Relaxation rate of a birth–death process with pairwise autocatalysis

A count n = 0, 1, 2, … rises by one at rate b(n) = 4 + 0.5n(n − 1) (inflow + pairwise autocatalysis) and falls by one at rate d(n) = 0.1n(n − 1)(n − 2) + 0.25n(n + 5) (three-body loss + recombination with an excess partner). Bound the generator's gap Δ, with no cut-off on n.

Bounds are rounded outwards (lower ones down, upper ones up), and the constant B in Hardy's inequality is rounded up. Percentages come from the printed bounds.

For any observable f, the differences f(n+1) − f(n) decay under a tridiagonal matrix whose row n is −d(n), a(n) = b(n) + d(n+1), −b(n+1). Constants drop out, so its lowest level is Δ. A positive trial vector with successive ratios v(n) gives Chen's Barta-type bound Δ ≥ inf κ(n), κ = a(n) − d(n)/v(n−1) − b(n+1)v(n).
With v = 1, κ = 0.3n² − 0.8n + 1.5, and runs 1.5, 1, 1.1, 1.8, 3.1, 5, …. Its least value is at n = 1, so Δ ≥ 1.

From π(n+1)/π(n) = b(n)/d(n+1), the equilibrium π runs 0.084, 0.225, 0.257, 0.195, 0.119, 0.065, 0.032, 0.014, 0.0060, 0.0024, …, with median 2. Hardy's inequality gives Δ ≥ 1/(4B), where B is the largest product of a tail's probability and the resistance Σ1/(πb) between it and the median. From the unrounded π, the largest on each side are 0.309 × 1.11 for n ≤ 1 and 0.240 × 1.51 for n ≥ 4. So Δ ≥ 1/(4 × 0.363) ≥ 0.688.

To force κ ≥ x, take p(n) = b(n+1)v(n) from the pivots p(n) = a(n) − x − b(n)d(n)/p(n−1):
n | b | d | a | p at x = 2.05, rounded down | at 2.07, up
0 | 4 | 0 | 5.5 | 3.45 | 3.43
1 | 4 | 1.5 | 7.5 | 3.71 | 3.69
2 | 5 | 3.5 | 11.6 | 4.83 | 4.79
3 | 7 | 6.6 | 18.4 | 6.78 | 6.69
4 | 10 | 11.4 | 28.5 | 9.63 | 9.39
5 | 14 | 18.5 | 42.5 | 13.5 | 12.9
6 | 19 | 28.5 | 61 | 18.8 | 17
7 | 25 | 42 | 84.6 | 26.6 | 20.8
8 | 32 | 59.6 | 113.9 | 40.1 | 20.2
9 | 40 | 81.9 | 149.5 | – | −14.7
As p(8) ≥ b(9), continue with v = 1. Then κ(9 + j) − 2.05 ≥ 0.3j² + 4.6j + 16.55 ≥ 0, so Δ ≥ 2.05. The pivot −14.7 shows that a finite block has a level at or below 2.07, so Δ ≤ 2.07.

The same two tests, with x optimized:
pivots kept | tail v | Δ ≥ | Δ ≤ | width over the best upper bound | seconds
2 | 1 | 1.09 | 3.86 | 134% | 0.03
4 | 1 | 1.34 | 2.58 | 60% | 0.03
6 | 1 | 1.88 | 2.19 | 15% | 0.03
9 | 1 | 2.0537 | 2.0694 | 0.76% | 0.04
11 | 1 | 2.05967 | 2.0613 | 0.079% | 0.04
13 | 1 | 2.06017 | 2.06031 | 0.0068% | 0.04
15 | 1 | 2.06020 | 2.06022 | <0.001% | 0.04

So 2.06020 ≤ Δ ≤ 2.06022, a width of under 0.001% of the upper bound. Hardy reaches 33% of that bound, and v = 1 reaches 49%. The test function n has ⟨b⟩/Var n ≈ 7.30/2.86, about 1.24 times that bound (uncertified).